A parabolic quantum dot with Rashba coupling in a magnetic field

An electron in the continuum plane has H = ½π² + 1.125r² + 2(σ_xπ_y − σ_yπ_x) + σ_z, with π = p + 2(−y, x) for a field B = 4, Pauli matrices σ and ħ = m = e = 1. Enclose E, the lowest level with J = L_z + σ_z/2 = −1/2.

Bounds, including intermediate ones, are rounded outwards (lower ones down, upper ones up). Relative gaps and percentages come from the printed numbers.

The Fock–Darwin frequencies are Ω = √(2.25 + 4) = 2.5 and Ω ± B/2 = 4.5 and 0.5. With n₊ and n₋ circular quanta, L_z = n₊ − n₋ and the energy is 2.5 + 4.5n₊ + ½n₋ + σ_z. The coupling raises n₊ while turning ↑ to ↓, with the squared element (2·4.5)²(n₊ + 1)/2.5 = 32.4(n₊ + 1), and raises n₋ while turning ↓ to ↑, with 0.4(n₋ + 1). The sector is a chain with energies aᵢ and bonds bᵢ from i to i + 1:
i | n₊, n₋, spin | aᵢ | bᵢ²
0 | 0, 0, ↓ | 1.5 | 0.4
1 | 0, 1, ↑ | 4 | 32.4
2 | 1, 1, ↓ | 6.5 | 0.8
3 | 1, 2, ↑ | 9 | 64.8
4 | 2, 2, ↓ | 11.5 | 1.2
5 | 2, 3, ↑ | 14 | 97.2
6 | 3, 3, ↓ | 16.5 | 1.6
7 | 3, 4, ↑ | 19 | 129.6
8 | 4, 4, ↓ | 21.5 | 2
9 | 4, 5, ↑ | 24 | 162

Read as a gauge field, the coupling costs 4, and the diamagnetic inequality gives H ≥ 1.5 − 4 − 1 = −3.5. Completing a square on each mode instead leaves 2.5 + 1 − 7.2 for ↑ and 2.5 − 1 − 0.8 for ↓, so H ≥ −3.7.

Cutting the chain gives upper bounds. For lower bounds, Cauchy–Schwarz trades each bond b of the tail for shifts −w and −b²/w of its two sites. If the tail then stays above ε, there are at most as many levels below ε as negative pivots dᵢ = aᵢ − ε − bᵢ²/dᵢ₊₁.

Keep 4 sites, with w alternating between 6.5 and 0.15 from b₃ on. Site 4 becomes 11.5 − 0.15 − 64.8/6.5 ≥ 1.380, and site 5 becomes 14 − 6.5 − 1.2/0.15 ≥ −0.500. Every two sites these rise by 0.015 and 2.3. At ε = −0.781:
  d₃ = 9.781 − 6.5 ≈ 3.281
  d₂ = 7.281 − 0.8/3.281 ≈ 7.0372
  d₁ = 4.781 − 32.4/7.0372 ≈ 0.1769
  d₀ = 2.281 − 0.4/0.1769 ≈ 0.020
With no negative pivots, E ≥ −0.781. The plain cut at ε = −0.719 has
  d₃ = 9.719
  d₂ = 7.219 − 0.8/9.719 ≈ 7.13669
  d₁ = 4.719 − 32.4/7.13669 ≈ 0.17908
  d₀ = 2.219 − 0.4/0.17908 ≈ −0.015
With one negative pivot, E ≤ −0.719.

Keep 8 sites, with w alternating between 6.5 and 0.11 from b₇ on. Site 8 becomes 21.5 − 0.11 − 129.6/6.5 ≥ 1.4515384, and site 9 becomes 24 − 6.5 − 2/0.11 ≥ −0.6818182. Every two sites these rise by 0.015 and 1.4. At ε = −0.7565904:
  d₇ = 19.7565904 − 6.5 ≈ 13.2566
  d₆ = 17.2565904 − 1.6/13.2566 ≈ 17.135896
  d₅ = 14.7565904 − 97.2/17.135896 ≈ 9.084287
  d₄ = 12.2565904 − 1.2/9.084287 ≈ 12.12449418
  d₃ = 9.7565904 − 64.8/12.12449418 ≈ 4.4120375
  d₂ = 7.2565904 − 0.8/4.4120375 ≈ 7.07526828
  d₁ = 4.7565904 − 32.4/7.07526828 ≈ 0.177258745
  d₀ = 2.2565904 − 0.4/0.177258745 ≈ 0.0000022
With no negative pivots, E ≥ −0.7565904. The plain cut at ε = −0.7565890 has
  d₇ = 19.756589
  d₆ = 17.256589 − 1.6/19.7566 ≈ 17.175603
  d₅ = 14.756589 − 97.2/17.175603 ≈ 9.097399
  d₄ = 12.256589 − 1.2/9.097399 ≈ 12.12468317
  d₃ = 9.756589 − 64.8/12.12468317 ≈ 4.41211945
  d₂ = 7.256589 − 0.8/4.41211945 ≈ 7.075270246
  d₁ = 4.756589 − 32.4/7.075270246 ≈ 0.177258618
  d₀ = 2.256589 − 0.4/0.177258618 ≈ −0.00000086
With one negative pivot, E ≤ −0.7565890.

In exact arithmetic, with gaps relative to the oscillator energy 2.5:
sites | first w | lower | upper | relative gap | seconds
1 | 4.1 | −2.7 | 1.6 | 1.7 | 0.02
2 | 6.5 | −2.6 | 1.4 | 1.6 | 0.04
3 | 0.25 | −0.783 | −0.689 | 0.038 | 0.04
4 | 6.5 | −0.781 | −0.719 | 0.025 | 0.04
5 | 0.15 | −0.75671 | −0.75573 | 3.9e-4 | 0.04
6 | 6.5 | −0.75668 | −0.75625 | 1.7e-4 | 0.04
8 | 6.5 | −0.7565904 | −0.7565890 | 5.6e-7 | 0.04
10 | 6.5 | −0.7565901239 | −0.7565901218 | 8.4e-10 | 0.04

The eigenstate's weights on sites 0 to 7 are about 0.0445, 0.5668, 0.3668, 0.0151, 0.0066, 9.7e-5, 3.2e-5 and 2.6e-7 (uncertified). They give ⟨σ_z⟩ ≈ 0.164. Second-order perturbation theory from site 0 gives 1.5 − 0.4/2.5 ≈ 1.340, which is above the best upper bound by 84% of 2.5.

The lowest level at six values of J:
J | without the coupling | lower | upper
3/2 | 8 | 1.07075 | 1.07076
1/2 | 3.5 | −1.11510 | −1.11509
−1/2 | 1.5 | −0.75660 | −0.75659
−3/2 | 2 | −0.38453 | −0.38452
−5/2 | 2.5 | −0.00224 | −0.00223
−7/2 | 3 | 0.38812 | 0.38813
Of these, J = 1/2 is the lowest.